The order of the levels of a Woods–Saxon model of the protons in ⁹⁰Zr

In the continuum in three dimensions, H = −21∇² + V(r), in MeV and fm, with V(r) = −55/(1 + e^(1.5(r − 5.7))). The spin–orbit term −0.7(ℓ·s)V′/r is added, and so is the field of a uniformly charged ball of radius 5.7, which is 56/r outside it. The parameters are round model values. A level's label starts with its number of radial nodes plus one. In what order do the bound levels come, as 40 spin-½ particles fill them, and how short a proof does each step have?

Bounds are rounded outwards (lower ones down, upper ones up), and each staircase's heights away from the curve that it bounds, sometimes with an extra margin. Gaps between levels come from the printed numbers.

At a fixed energy ε, the reduced radial function obeys w″ = Qw, with Q = ℓ(ℓ + 1)/r² + (U − ε)/21 and U the whole potential. By Sturm's theorem its zeros count the sector's levels below ε, and raising Q can only remove zeros. So a staircase above Q can prove that one level is below ε, and a staircase below Q that the next is above. The table lists consecutive levels from a validated integration, leaving out the deepest, with the running number of states. It then gives the gap to the next level, between the middles of their intervals and relative to the lower one's binding energy, a separating ε, and the fewest steps found for the two staircases, with at most 60 each and round radii.

level | E between | states | gap | ε | steps
1p1/2 | −27.00 and −26.99 | 8 | 21% | −24 | 10 + 7
1d5/2 | −21.38 and −21.37 | 14 | 13% | −20 | 21 + 15
1d3/2 | −18.578 and −18.577 | 18 | 5.2% | – | none found
2s1/2 | −17.604 and −17.603 | 20 | 22% | −16 | 9 + 10
1f7/2 | −13.82 and −13.81 | 28 | 35% | −11 | 12 + 11
1f5/2 | −8.9693 and −8.9692 | 34 | 0.13% | – | none found
2p3/2 | −8.9574 and −8.9573 | 38 | 20% | – | none found
2p1/2 | −7.146 and −7.145 | 40 | 20% | – | none found
1g9/2 | −5.711 and −5.710 | 50 | 91% | −3 | 12 + 20
2d5/2 | −0.5310 and −0.5309 | 56 | – | – | –
In this model the 40 particles close the 2p1/2 shell, at least 1.43 below 1g9/2.

Three of these pairs of staircases are written out below. On a step of height ±k², let a be k times its length. Then y = w′/w becomes k(y + k tanh a)/(k + y tanh a) for +k², and k(y − k tan a)/(k + y tan a) for −k². w starts at zero, and the last step adds a zero if it's entered with y < −k. A wall is an infinitely high step, which starts w at zero or ends the count. Each row gives the radius where a step ends, its height (proved in interval arithmetic), a, the new y and the zeros so far. The proof itself uses unrounded a and y.

For 1p1/2 < −24, ℓ = 1 and ℓ·s = −1, and a staircase above Q must give at least one zero:
r | height | a | y | zeros
0.65 | wall | – | ∞ | 0
1.2 | 3.96 | 1.094 | 2.492 | 0
1.7 | 0.61 | 0.3905 | 1.273 | 0
2.2 | −0.092 | 0.1517 | 0.7472 | 0
2.7 | −0.375 | 0.3062 | 0.3995 | 0
4.1 | −0.507 | 0.9969 | −0.3757 | 0
4.6 | −0.329 | 0.2868 | −0.6754 | 0
5.2 | 0.061 | 0.1482 | −1.069 | 0
6.2 | 0.882 | 0.9391 | −2.319 | 0
∞ | 1.451 | – | k ≈ 1.205 | 1

For 1d5/2 > −24, ℓ = 2 and ℓ·s = 1, and a staircase below Q must give no zeros:
r | height | a | y | zeros
1.85 | 0.957 | 1.810 | 1.032 | 0
2.5 | 0.153 | 0.2542 | 0.6817 | 0
3.1 | −0.185 | 0.2581 | 0.4006 | 0
5 | −0.373 | 1.160 | −0.4000 | 0
5.5 | −0.142 | 0.1884 | −0.5916 | 0
6.2 | 0.198 | 0.3115 | −0.7638 | 0
∞ | 0.792 | – | k ≈ 0.8899 | 0

For 2s1/2 < −16, ℓ = 0 and ℓ·s = 0, and a staircase above Q must give at least two zeros:
r | height | a | y | zeros
3.5 | −1.15 | 3.753 | 1.529 | 1
4.2 | −1.03 | 0.7104 | 0.2856 | 1
4.6 | −0.88 | 0.3752 | −0.07495 | 1
4.9 | −0.72 | 0.2546 | −0.3027 | 1
5.2 | −0.5 | 0.2121 | −0.5012 | 1
5.4 | −0.34 | 0.1166 | −0.6333 | 1
5.8 | 0.02 | 0.05657 | −0.8371 | 1
6.3 | 0.43 | 0.3279 | −1.057 | 1
∞ | 1.05 | – | k ≈ 1.025 | 2

For 1f7/2 > −16, ℓ = 3 and ℓ·s = 3/2, and a staircase below Q must give no zeros:
r | height | a | y | zeros
2.05 | 1.672 | 2.651 | 1.306 | 0
2.6 | 0.58 | 0.4189 | 0.9574 | 0
3 | 0.134 | 0.1464 | 0.7322 | 0
3.4 | −0.157 | 0.1585 | 0.5164 | 0
3.8 | −0.342 | 0.2339 | 0.3115 | 0
5.1 | −0.452 | 0.8740 | −0.3166 | 0
5.5 | −0.291 | 0.2158 | −0.4991 | 0
5.9 | −0.046 | 0.08579 | −0.6470 | 0
6.5 | 0.273 | 0.3135 | −0.7826 | 0
∞ | 0.737 | – | k ≈ 0.8585 | 0

For 1f7/2 < −11, ℓ = 3 and ℓ·s = 3/2, and a staircase above Q must give at least one zero:
r | height | a | y | zeros
1.55 | wall | – | ∞ | 0
2.25 | 3.584 | 1.325 | 2.181 | 0
2.7 | 0.945 | 0.4374 | 1.342 | 0
3.1 | 0.213 | 0.1846 | 0.9317 | 0
3.5 | −0.187 | 0.1730 | 0.6220 | 0
3.9 | −0.449 | 0.2680 | 0.3490 | 0
4.9 | −0.61 | 0.7810 | −0.2947 | 0
5.3 | −0.418 | 0.2586 | −0.5296 | 0
5.6 | −0.208 | 0.1368 | −0.7051 | 0
6 | 0.119 | 0.1380 | −0.9139 | 0
6.7 | 0.62 | 0.5512 | −1.242 | 0
∞ | 0.959 | – | k ≈ 0.9793 | 1

For 1f5/2 > −11, ℓ = 3 and ℓ·s = −2, and a staircase below Q must give no zeros:
r | height | a | y | zeros
1.95 | 1.754 | 2.583 | 1.340 | 0
2.45 | 0.599 | 0.3870 | 0.9919 | 0
2.85 | 0.087 | 0.1180 | 0.7359 | 0
3.2 | −0.197 | 0.1553 | 0.5290 | 0
3.5 | −0.356 | 0.1790 | 0.3629 | 0
4.7 | −0.481 | 0.8322 | −0.2533 | 0
5 | −0.357 | 0.1792 | −0.3917 | 0
5.3 | −0.204 | 0.1355 | −0.5140 | 0
5.6 | −0.004 | 0.01897 | −0.6092 | 0
6 | 0.219 | 0.1872 | −0.6884 | 0
∞ | 0.499 | – | k ≈ 0.7064 | 0